Heat-bath dynamics of a gas of hard rods

Each site of an infinite chain is empty (0) or holds a particle (1). There may be no pair of particles at distance 1. A configuration's weight has a factor 4 for each particle. At rate 1 each site is redrawn given all the others. Bound the generator's gap Δ in equilibrium.

All bounds are rounded outwards (lower ones down, upper ones up). The percentage width comes from the printed bounds, as does the percentage after “at least”, which is rounded down.

Minus the generator is H = Σhᵢ, with projectors hᵢ = 1 − (conditional average over site i). In each context, with a dot for that site, the odds of 0:1 are
1:4 in 0·0
Elsewhere its value is forced.
The moves connect all fillings of 2 or more sites, so only constants are invariant.

Path coupling gives Δ ≥ κ if a one-site difference between two copies always heals faster, by κ, than it spreads. It spreads to a neighbour at the difference of that neighbour's two flip rates. The worst contexts, one for each net rate:
context | healing rate | spreading rates at offsets −1,1 | net
10·01 | 1 | 0, 0 | 1
00·01 | 1 | 4/5, 0 | 1/5
00·00 | 1 | 4/5, 4/5 | −3/5
So it fails.

H² is H plus anticommutators, and only nearby ones can be negative. They obey {hᵢ,hⱼ} ≥ −c(hᵢ + hⱼ), with c the largest canonical correlation below 1 between the two sites, given the rest. The leading cases, one for each nonzero value:
context | joint weights | c²
0··0 | [[1,4], [4,0]] | 16²/(5·4·5·4) = 16/25
So c ≤ 4/5: H² ≥ (1 − 2c)H has coefficient −3/5 and fails.

The transfer matrix on 0, 1 is [[1,4], [1,0]]. From x² − x − 4 = 0 its top eigenvalue is (1 + √17)/2, with left vector (1, 1.562) and right (1, 0.3904). Unrounded, these give P(00) = 0.24254, P(01) = 0.37873, P(10) = 0.37873.

Upper bounds. A test function Σₓe^(ikx)uₓ gives Δ ≤ f/S, its Dirichlet form over its variance, per site. Below, [w] is 1 where the string w occurs and 0 elsewhere. For u = [0] at k = π, f sums probability × rate × |change|² over one direction of each move that contributes: (1→0) 0.3787 × 1/5 × 1. S is the Fourier sum of the covariances at all distances, and both come from unrounded values. The best few distinct bounds from each length of string, with k the best multiple of π/2 or π/3 for each u:
u | mean | covariance at distance 0, 1, … | k | S | f | Δ ≤
[0] | 0.621 | 0.235, −0.143, 0.0874 | π | 0.970 | 0.0757 | 0.0781
[00] | 0.243 | 0.184, 0.0359, −0.0219 | 2π/3 | 0.194 | 0.0757 | 0.391
[01] | 0.379 | 0.235, −0.143, 0.0874 | π | 0.970 | 0.0757 | 0.0781
[010] | 0.379 | 0.235, −0.143, 0.0874 | π | 0.970 | 0.0757 | 0.0781
[101] | 0.231 | 0.178, −0.0533, 0.0874 | π | 0.732 | 0.149 | 0.204
[0101] | 0.231 | 0.178, −0.0533, 0.0874, −0.0533 | π | 0.732 | 0.149 | 0.204
Optimizing u on 2, 3, 4, 7, 9 sites (1, 2, 3, 13, 34 parameters, 0.08 s) gives Δ ≤ 0.0781, 0.0596876, 0.0596876, 0.0596876, 0.0596876 at k = π.

Lower bounds. Let εₘ be the least nonzero level of m consecutive terms with the worst fixed boundary. Terms more than 1 apart commute, so their products are ≥ 0, and ‖h‖ ≤ 1. Squaring the block and adding its translates, as Knabe did, then gives Δ ≥ (mεₘ − 1)/(m − 1), which no length below makes positive. Gosset and Mozgunov's weights j(m + 1 − j) on the terms give (275/288)(ε₉ − 3/55) at m = 9. A semidefinite program also finds a γ for which H² − γH splits into positive m-term pieces and positive distant products, so Δ ≥ γ.
m | largest matrix | εₘ ≥ | that boundary | Gosset–Mozgunov | unknowns in the program | γ | seconds
2 | 3 | 1/5 | 0…0 | none | 1 | fails (≈ −0.60) | 0.01
3 | 5 | 0.1471 | 0…0 | none | 5 | fails (≈ −0.037) | 0.01
4 | 8 | 0.1223 | 0…0 | none | 17 | 0.0596875 | 0.03
5 | 13 | 0.1056 | 0…0 | none | – | not run | <0.01
6 | 21 | 0.0952 | 0…0 | none | – | not run | <0.01
7 | 34 | 0.0877 | 0…0 | 0.00436 | – | not run | <0.01
8 | 55 | 0.0825 | 0…0 | 0.0154 | – | not run | 0.01
9 | 89 | 0.0785 | 0…0 | 0.0228 | – | not run | 0.02

So 0.0596875 ≤ Δ ≤ 0.0596876, a width of under 0.001% of the upper bound. The level ε₉ exceeds Δ by at least 31%.